The monomer–dimer gas on the simple cubic lattice with second neighbours

The infinite simple cubic lattice with second neighbours has a site at each integer (r₁,r₂,r₃). Sites that differ by (1,0,0), (0,1,0) or (0,0,1) share a bond of type 1, and those that differ by (1,−1,0), (1,1,0), (1,0,−1), (1,0,1), (0,1,−1) or (0,1,1) share a bond of type 2. Dimers cover bonds, no two sharing a site, with activity 3z on type 1 and z on type 2, where z = 1/2. Bound the pressure p = lim (ln Z)/N per site.

Bounds are rounded outwards (lower ones down, upper ones up), and the gaps between them come from the printed numbers.

By Heilmann–Lieb the matching polynomial's roots are real, with squares x ≤ 4×29 = 116, as a path continues along bonds of total weight at most 29. So p is the mean of g(x) = ½ ln(1 + (1/2)x), whose derivatives alternate in sign. By Godsil, ⟨xᵏ⟩ counts closed walks of length 2k on the tree of self-avoiding paths, each outward step weighted by its activity over z.

From any site, the paths of 1, 2, … steps weigh 30, 834, 22518, 599034, and the closed walks of 2, 4, … steps 30, 30² + 6×3×27 + 12×29 = 1734, 30³ + 2×30×834 + 6×3×27² + 12×29² + 22518 = 122772, then 9610710 and 798809700.
With 20 rings of 3 bonds per cell, of total weight 116, the mean first departs from that on the tree of all non-reversing paths at k = 3: 123468 − 6×116 = 122772.

For k = 0, 1, …, the moments mₖ = ⟨xᵏ⟩ begin 1, 30, 1734, 122772, 9610710, 798809700, 69089397540. The means of (116 − x)xᵏ begin 86, 1746, 78372, 4630842, 316032660, 23572527660.

A Gauss, Radau or Lobatto rule replaces the spectrum by a few weighted nodes with the same moments up to order K, fixing none, one or both ends of x's range as nodes. The others are the roots of a polynomial that is orthogonal under the weight which vanishes at those ends. The rule integrates a Hermite interpolant of g, whose remainder has one sign, so rules with a node at 0 give lower bounds and the others upper bounds.
K = 1: Lobatto gives (43/58) g(0) + (15/58) g(116), so p ≥ 0.527.
   Gauss gives g(30), so p ≤ 1.387.
K = 2: Radau gives (139/289) g(0) + (150/289) g(289/5), so p ≥ 0.881.
   Radau gives 0.8987 g(873/43) + (417/4115) g(116) ≈ 1.084 + 0.207, so p ≤ 1.291.
K = 3: Lobatto gives 0.40605 g(0) + 0.54699 g(4354/97) + 0.046963 g(116) ≈ 0 + 0.8628 + 0.0957, so p ≥ 0.958.
   Gauss, from the roots of 139x² − 11792x + 112734, gives 0.6975 g(10.98) + 0.3025 g(73.85) ≈ 0.6523 + 0.5499, so p ≤ 1.203.
K = 4: Radau, from the roots of 6263x² − 698469x + 14740807, gives 0.31523 g(0) + 0.49123 g(28.27) + 0.19354 g(83.25) ≈ 0 + 0.667 + 0.363, so p ≥ 1.030.
   Radau, from the roots of 102541x² − 7261525x + 53979993, gives 0.6237 g(8.439) + 0.35273 g(62.376) + 0.02357 g(116) ≈ 0.5153 + 0.6123 + 0.0481, so p ≤ 1.176.

Gaps are relative to the last row's midpoint, p ≈ 1.11.
K | p ≥ | p ≤ | gap/p
5 | 1.051 | 1.147 | 8.6%
6 | 1.075 | 1.137 | 5.6%
These rules and 6 exact moments took 1 s. The Mayer series begins 15/2 − 867/8 + 10231/4 − 4805355/64 ≈ −72627, with growing terms. At K = 6, knowing only x ≤ 232 gives p ≤ 1.143, and having no ceiling p ≤ 1.147, which multiply the gap by 1.1 and 1.2.

The covered share of the sites is ρ = ⟨zx/(1 + zx)⟩. Its derivatives in x alternate too, and the rules without the top node are Padé approximants. These are the first few.
ρ ≤ 30z/(1 + 30z) = 0.9375
ρ ≥ 150z/(5 + 289z) ≥ 0.5016
ρ ≤ (4170z + 112734z²)/(139 + 11792z + 112734z²) ≤ 0.8846
ρ ≥ (187890z + 10094028z²)/(6263 + 698469z + 14740807z²) ≥ 0.6477
K = 6 gives 0.70 ≤ ρ ≤ 0.84. The Bethe approximation, which ignores rings, gives p ≈ 1.1077, and that is not excluded by the bounds.